Local energies of the spin-(½, 1) XXZ chain with a field along x

Each cell n ∈ ℤ has spins aₙ and bₙ of lengths ½ and 1 (ħ = 1), and

H = Σₙ [aˣₙbˣₙ + aʸₙbʸₙ + bˣₙaˣₙ₊₁ + bʸₙaʸₙ₊₁ + 0.5 (aᶻₙbᶻₙ + bᶻₙaᶻₙ₊₁) − 0.25 (aˣₙ + bˣₙ)].

Bound the ground-state energy per cell, e, by Barta's inequality with Jastrow functions.

Bounds are rounded outwards (lower ones down, upper ones up), but a fraction's decimal after ≈ is rounded to the nearest. Gaps come from the printed bounds.

No pattern of turns by π about z, repeating every one or two cells, makes all off-diagonal elements negative. So replace each by minus its size, which gives an energy e′ ≤ e. The gaps below include e − e′. The ground state is then nonnegative, so for any ψ > 0, e′ is an average of the local energy Hψ/ψ per cell over configurations, and at least its minimum. For spins of length s and z component m, put ψ = φ Π √binomial(2s, s + m). A step from m to m ± 1 then contributes s ∓ m in place of a square root. A pattern lists the sites in the order a₁, b₁, a₂, … and repeats. In patterns, +, 0 and − are m = 1, 0 and −1.

For φ = 1 the local energy is 0.125 on ↑+, −1.375 on ↑0, −2.875 on ↑−, −0.625 on ↑+↑0 and −2.125 on ↑0↑−, and a search of all patterns finds nothing lower than −2.875.

For φ = Πₙ u^((bᶻₙ)²), lowering aᶻₙ and raising bᶻₙ multiplies φ by u^(2bᶻₙ + 1); lowering bᶻₙ and raising aᶻₙ₊₁, by u^(−2bᶻₙ + 1); lowering aᶻₙ, by 1; lowering bᶻₙ, by u^(−2bᶻₙ + 1) (with the values before the move).

pattern | local energy | at u = 3/2
↑+ | 0.375 − 0.25u⁻¹ | 0.2083
↑0 | −0.125 − 1.25u | −2.0000
↑− | −0.625 − 2.25u⁻¹ | −2.1250
↑+↑0 | 0.125 − 0.125u⁻¹ − 0.625u | −0.8958
↑0↑− | −0.375 − 1.125u⁻¹ − 0.625u | −2.0625

Each piece of the local energy depends on at most two consecutive spins, so a configuration is a path through overlapping words, and the lowest is a cycle. The table shows a few, including the lowest from a search of them all, the pattern ↑−, so e ≥ −2.125.

For φ = Πₙ u^(2 (aᶻₙbᶻₙ + bᶻₙaᶻₙ₊₁)), lowering aᶻₙ and raising bᶻₙ multiplies φ by u^(−2bᶻₙ₋₁ − 2bᶻₙ + 2aᶻₙ₊₁ − 1); lowering bᶻₙ and raising aᶻₙ₊₁, by u^(−2aᶻₙ + 2bᶻₙ + 2bᶻₙ₊₁ − 1); lowering aᶻₙ, by u^(−2bᶻₙ₋₁ − 2bᶻₙ); lowering bᶻₙ, by u^(−2aᶻₙ − 2aᶻₙ₊₁).

pattern | local energy | at u = 11/13
↑+ | 0.5 − 0.125u⁻⁴ − 0.25u⁻² | −0.0930
↑0 | −1.125 − 0.125(u⁻² + u²) | −1.3891
↑− | −0.5 − 0.25u² − 2.125u⁴ | −1.7683
↑+↑0 | 0.25 − 0.8125u⁻² − 0.0625u² | −0.9296
↑+↓− | −0.375 − u⁻² | −1.7717
↑0↓+↓0↑− | −0.875 − 1.25u² | −1.7700

With words of four spins, the search finds no cycle below the pattern ↑+↓−, so e ≥ −1715/968 ≈ −1.7717.

A matrix-product state of bond dimension 32 gives e ≤ −1.404. Each row below optimizes one factor for every product of z components of its type and of even degree. Distances count places in the order above. The factors printed above were simplified, so a row of the same type can do better. A gap is the distance to −1.404 as a fraction of |e| ≈ 1.404.

products | factors | e ≥ | gap | some lowest patterns | time
one site | 1 | −2.071 | 48% | ↓+, ↓0 | 0.01 s
pairs, distance ≤ 1 | 3 | −1.771 | 26% | ↑+↓−, ↑0↓0, ↑−↓+ | 0.01 s
pairs, distance ≤ 2 | 5 | −1.683 | 20% | ↑0↑−, ↑0↓0, ↑0↑−↑− | 0.03 s
pairs, distance ≤ 3 | 7 | −1.661 | 18% | ↑0↓0, ↑0↑0↓0↓0, ↑0↓+↓0↑− | 0.03 s
pairs, distance ≤ 4 | 9 | −1.649 | 17% | ↑0↓+↓0, ↓+↓+↓−, ↑+↑0↓−↓0 | 0.2 s
degree ≤ 4, distance ≤ 2 | 9 | −1.676 | 19% | ↑+↓−, ↑0↑−, ↑0↓0 | 0.03 s
degree ≤ 4, distance ≤ 3 | 19 | −1.639 | 17% | ↑0↓0, ↑+↑+↓−↓−, ↑+↑−↓−↓+ | 0.1 s

So local energies and that state give −1.639 ≤ e ≤ −1.404. The lower bound comes from the optimized factors of the row “degree ≤ 4, distance ≤ 3”, by a separate certificate that is not printed. For comparison, locally translation-invariant density matrices on five spins give e ≥ −1.417 (0.1 s), a gap of 0.013, which is 18 times narrower than the 0.235 of local energies. Altogether, with those density matrices, −1.417 ≤ e ≤ −1.404.